Quantum bond vibrations in an acyclic C₁₃H₁₅⁺ skeleton

In a Su–Schrieffer–Heeger model without Coulomb terms, 12 π electrons in all, each of spin ½, move on 13 carbon atoms, bonded along 1–2–3–4–5–6–7–8–9–10, 6–12–13, 7–11. The one-electron matrix h has −t on each of the 12 bonds, and each t is the coordinate of its own untruncated oscillator, with the potential (t − 1)²/κ and the quantum ω. In units of an unstrained bond's hopping, κ = 0.4 and ω = 0.1. Enclose the ground energy E, counted from the free oscillators' zero-point energy.

Bounds are rounded outwards (lower ones down, upper ones up), and both terms of a bond's energy are rounded so as to lower it. The tables' gaps come from the printed numbers.

At t = 1, det(x + h) = x(x − 1)²(x + 1)²(x² − 3)(x³ + x² − 3x − 1)(x³ − x² − 3x + 1). The occupied Hückel levels are −2.170, −1.732, −1.481, −1.000, −1.000, −0.311, which before rounding give −15.389. A Lewis structure that doubles 1–2, 3–4, 5–6, 7–11, 9–10, 12–13, at t = 1.4, gives E ≤ −6·2.4 = −14.4.

At any geometry the electrons' energy is at least −tr|X| − μ, with X = h − μ, and tr|X| ≤ tr(A + XA⁻¹X)/2 for every matrix A > 0. That is quadratic in the t's, so H lies above a set of softened harmonic oscillators. For μ = 0 and a diagonal A, each atom adds −A/2. A bond gains −ct², with c the mean of 1/A on its two atoms, and its ground energy is −c/(1 − κc) + (ω/2)(√(1 − κc) − 1).
A = 1.8, as in McClelland's bound, gives E ≥ −13·0.9 − 12(0.7143 + 0.006) = −20.3436. Better, take A = 1.3 on the four atoms with one bond, 1.8 on the seven atoms with two bonds and 2.2 on the two atoms with three bonds:
three bonds of type 1–2: c = 155/234, 1 − κc = 86/117, energy −0.9012 − 0.0072
one bond of type 1–3: c = 175/286, 1 − κc = 108/143, energy −0.8102 − 0.0066
four bonds of type 2–2: c = 5/9, 1 − κc = 7/9, energy −0.7143 − 0.006
three bonds of type 2–3: c = 50/99, 1 − κc = 79/99, energy −0.633 − 0.0054
one bond of type 3–3: c = 5/11, 1 − κc = 9/11, energy −0.5556 − 0.0048
So E ≥ −(4·1.3 + 7·1.8 + 2·2.2)/2 − 3·0.9084 − 1·0.8168 − 4·0.7203 − 3·0.6384 − 1·0.5604 = −19.9988.

From above, relaxing the bonds to t = 1 + κp, with p the bond order, moves the levels to −2.65, −2.18, −1.88, −1.33, −1.29, −0.48, at an elastic cost of 2.133. From the unrounded levels, that determinant gives E ≤ −17.499, and mixing in states with one phonon and one electron–hole pair gives E ≤ −17.524 (30 ms). The unrounded levels' HOMO–LUMO gap goes from 0.311 to 0.478. The tables give upper minus lower bound relative to the upper bound's gain over Hückel, here 2.135. The choice A = |X|, with μ at the Fermi level, makes the inequality exact at one geometry. At the relaxed one its diagonal is 1.21, 1.73, 1.57, 1.64, 1.57, 1.85, 2.01, 1.43, 1.76, 1.13, 1.04, 1.71, 1.23. The first two rows are worked above, and each later bound is a separate certificate with a full matrix A.
A | E ≥ | gap
a number | −20.3436 | 132%
by number of bonds | −19.9988 | 116%
|X| with every t ≈ 1.26 | −17.943 | 20%
|X| at the relaxed geometry | −17.659 | 6.3%
optimized (20 ms) | −17.650 | 5.9%

At the relaxed geometry the comparison potential touches the true one and is convex, so for classical nuclei that geometry is the global minimum (to 10⁻⁶ in energy). The optimized A leaves frequencies of 0.56, 0.59, 0.65, 0.69, 0.71, 0.76, 0.79, 0.85, 0.87, 0.88, 0.88, 0.90 times ω. Against the determinant it loses 0.151, 4.8% of that in the potential's minimum and 95.2% in zero-point energy, while the phonon admixture gains 0.025. Uncertified:
bonds | Hückel p | relaxed t | mean t in the lower bound
1–2 | 0.86 | 1.36 | 1.35
2–3 | 0.50 | 1.18 | 1.18
3–4 | 0.74 | 1.32 | 1.30
4–5 | 0.55 | 1.20 | 1.21
5–6 | 0.70 | 1.30 | 1.29
6–7 | 0.39 | 1.14 | 1.15
6–12 | 0.45 | 1.16 | 1.17
7–8 | 0.53 | 1.21 | 1.21
7–11 | 0.72 | 1.30 | 1.29
8–9 | 0.59 | 1.23 | 1.23
9–10 | 0.78 | 1.32 | 1.32
12–13 | 0.88 | 1.36 | 1.36

one change | range of relaxed t | E ≥, relaxed A | E ≥, optimized A | E ≤ | gap
ω = 0.03 | as above | −17.547 | −17.546 | −17.506 | 1.9%
ω = 0.3 | as above | −17.978 | −17.918 | −17.567 | 16%
ω = 0.5 | as above | −18.297 | −18.161 | −17.604 | 25%
ω = 1 | as above | −19.095 | −18.711 | −17.674 | 45%
κ = 0.1 | 1.04 to 1.09 | −15.957 | −15.956 | −15.919 | 7.0%
κ = 0.2 | 1.07 to 1.18 | −16.524 | −16.521 | −16.452 | 6.5%
κ = 0.3 | 1.11 to 1.27 | −17.091 | −17.086 | −16.987 | 6.2%
κ = 1.2 | 1.35 to 2.13 | unstable | −22.212 | −21.904 | 4.7%
κ = 1.5 | 1.41 to 2.43 | unstable | −23.962 | −23.583 | 4.6%